Heat-bath dynamics of a binary source with two bits of memory

A doubly infinite stationary sequence of bits continues with a 1 after 00, 01, 10 and 11 with probabilities 1/3, 1/3, 3/4 and 1/2. At rate 1 each site is redrawn given all the others. Bound the generator's gap Δ in equilibrium.

All bounds are rounded outwards (lower ones down, upper ones up), and net rates are rounded down. The percentage width comes from the printed bounds, as does the percentage after “at least”, which is rounded down.

Minus the generator is H = Σhᵢ, with projectors hᵢ = 1 − (conditional average over site i). In each context, with a dot for that site, the odds of 0:1 are
16:3 in 00·00
8:9 in 00·01 10·00
8:3 in 00·10 01·00
4:3 in 00·11 11·00
4:9 in 01·01 10·10
4:1 in 01·10
2:1 in 01·11 11·10
4:27 in 10·01
2:9 in 10·11 11·01
1:1 in 11·11

Path coupling gives Δ ≥ κ if a one-site difference between two copies always heals faster, by κ, than it spreads. It spreads to a neighbour at the difference of that neighbour's two flip rates. The worst contexts, one for each net rate:
context | healing rate | spreading rates at offsets −2,−1,1,2 | net
0000·0010 | 1 | 120/323, 24/209, 36/221, 60/143 | −17/247
0100·0110 | 1 | 60/143, 36/221, 2/21, 60/143 | −0.0973
1100·0011 | 1 | 30/77, 36/221, 36/221, 30/77 | −0.106
0100·0011 | 1 | 60/143, 36/221, 36/221, 30/77 | −0.135
0100·0010 | 1 | 60/143, 36/221, 36/221, 60/143 | −0.165
So it fails.

H² is H plus anticommutators, and only nearby ones can be negative. They obey {hᵢ,hⱼ} ≥ −c(hᵢ + hⱼ), with c the largest canonical correlation below 1 between the two sites, given the rest. The leading cases at each distance, one for each nonzero value:
context | joint weights | c²
00··00 | [[128,24], [24,9]] | 576²/(152·33·152·33) = 576/43681
00··01 | [[64,72], [12,27]] | 864²/(136·39·76·99) = 864/46189
00··11 | [[16,12], [18,9]] | 72²/(28·27·34·21) = 8/833
01··10 | [[8,18], [18,9]] | 252²/(26·27·26·27) = 196/1521
01··11 | [[4,18], [9,9]] | 126²/(22·18·13·27) = 49/429
10··01 | [[32,36], [36,81]] | 1296²/(68·117·68·117) = 1296/48841
11··11 | [[2,9], [9,9]] | 63²/(11·18·11·18) = 49/484
00·0·00 | [[128,24], [24,27]] | 2880²/(152·51·152·51) = 14400/104329
00·0·10 | [[64,24], [12,27]] | 1440²/(88·39·76·51) = 7200/46189
00·0·11 | [[32,24], [6,27]] | 720²/(56·33·38·51) = 3600/24871
01·0·01 | [[32,36], [12,81]] | 2160²/(68·93·44·117) = 10800/75361
01·0·10 | [[32,12], [12,27]] | 720²/(44·39·44·39) = 3600/20449
01·0·11 | [[16,12], [6,27]] | 360²/(28·33·22·39) = 1800/11011
11·0·11 | [[8,6], [6,27]] | 180²/(14·33·14·33) = 900/5929
So c ≤ 14/39 and 60/143 at distances 1 and 2: H² ≥ (1 − 2Σc)H has coefficient −0.557 and fails.

The transfer matrix on 00, 01, 10, 11 is [[8,4,0,0], [0,0,8,4], [3,9,0,0], [0,0,6,6]]/12. From (x − 1)(72x³ − 12x² − 24x + 5) = 0 its top eigenvalue is 1, with left vector (9, 12, 12, 8) and right (1, 1, 1, 1). So P(000) = 6/41, P(001) = 3/41, P(010) = 8/41, P(011) = 4/41, P(100) = 3/41, P(101) = 9/41, P(110) = 4/41, P(111) = 4/41.

Upper bounds. A test function Σₓe^(ikx)uₓ gives Δ ≤ f/S, its Dirichlet form over its variance, per site. Below, [w] is 1 where the string w occurs and 0 elsewhere. For u = [0] at k = π, f sums probability × rate × |change|² over one direction of each move that contributes: 00(1→0)00 1/82 × 16/19 × 1; 00(1→0)01 3/82 × 8/17 × 1; 00(1→0)10 1/82 × 8/11 × 1; 00(1→0)11 1/82 × 4/7 × 1; 10(1→0)00 3/82 × 8/17 × 1; 10(1→0)01 9/82 × 4/31 × 1; 10(1→0)10 3/82 × 4/13 × 1; 10(1→0)11 3/82 × 2/11 × 1; 01(1→0)00 1/82 × 8/11 × 1; 01(1→0)01 3/82 × 4/13 × 1; 01(1→0)10 1/41 × 4/5 × 1; 01(1→0)11 1/41 × 2/3 × 1; 11(1→0)00 1/82 × 4/7 × 1; 11(1→0)01 3/82 × 2/11 × 1; 11(1→0)10 1/41 × 2/3 × 1; 11(1→0)11 1/41 × 1/2 × 1. S is the Fourier sum of the covariances at all distances. The best few distinct bounds from each length of string, with k the best multiple of π/2 or π/3 for each u:
u | mean | covariance at distance 0, 1, … | k | S | f | Δ ≤
[0] | 21/41 | 420/1681, −72/1681, 133/1681 | π | 1428/2255 | 0.1906 | 0.301
[00] | 9/41 | 288/1681, 165/1681, 83/1681 | 0 | 0.590 | 0.303 | 0.514
[01] | 12/41 | 348/1681, −144/1681, 102/1681 | π | 300/451 | 0.258 | 0.388
[010] | 8/41 | 264/1681, −64/1681, 100/1681 | π | 1112/2255 | 0.210 | 0.426
[101] | 9/41 | 288/1681, −81/1681, 207/3362 | π | 234/451 | 0.191 | 0.369
[0101] | 6/41 | 210/1681, −36/1681, 87/1681, −36/1681 | π | 174/451 | 0.2013 | 0.522
Optimizing u on 3, 4, 5, 7, 9 sites (4, 8, 16, 64, 256 parameters, 0.6 s) gives Δ ≤ 0.2975, 0.2974, 0.2971, 0.2970, 0.2970 at k = π.

Lower bounds. Let εₘ be the least nonzero level of m consecutive terms with the worst fixed boundary. Terms more than 2 apart commute, so their products are ≥ 0, and ‖h‖ ≤ 1. Squaring the block and adding its translates, as Knabe did, then gives Δ ≥ (mεₘ − 2²)/(m − 2), which no length below makes positive. A semidefinite program also finds a γ for which H² − γH splits into positive m-term pieces and positive distant products, so Δ ≥ γ.
m | largest matrix | εₘ ≥ | that boundary | unknowns in the program | γ | seconds
3 | 8 | 0.5582 | 11…11 | 96 | 0.283 | 0.1
4 | 16 | 0.4653 | 11…11 | 448 | 0.2912 | 0.2
5 | 32 | 0.4257 | 11…11 | 1920 | 0.2952 | 3
6 | 64 | 0.3923 | 11…11 | – | not run | 0.05
7 | 128 | 0.3745 | 11…11 | – | not run | 0.1
8 | 256 | 0.3593 | 11…11 | – | not run | 0.6

So 0.2952 ≤ Δ ≤ 0.2970, a width of 0.61% of the upper bound. The level ε₈ exceeds Δ by at least 20%.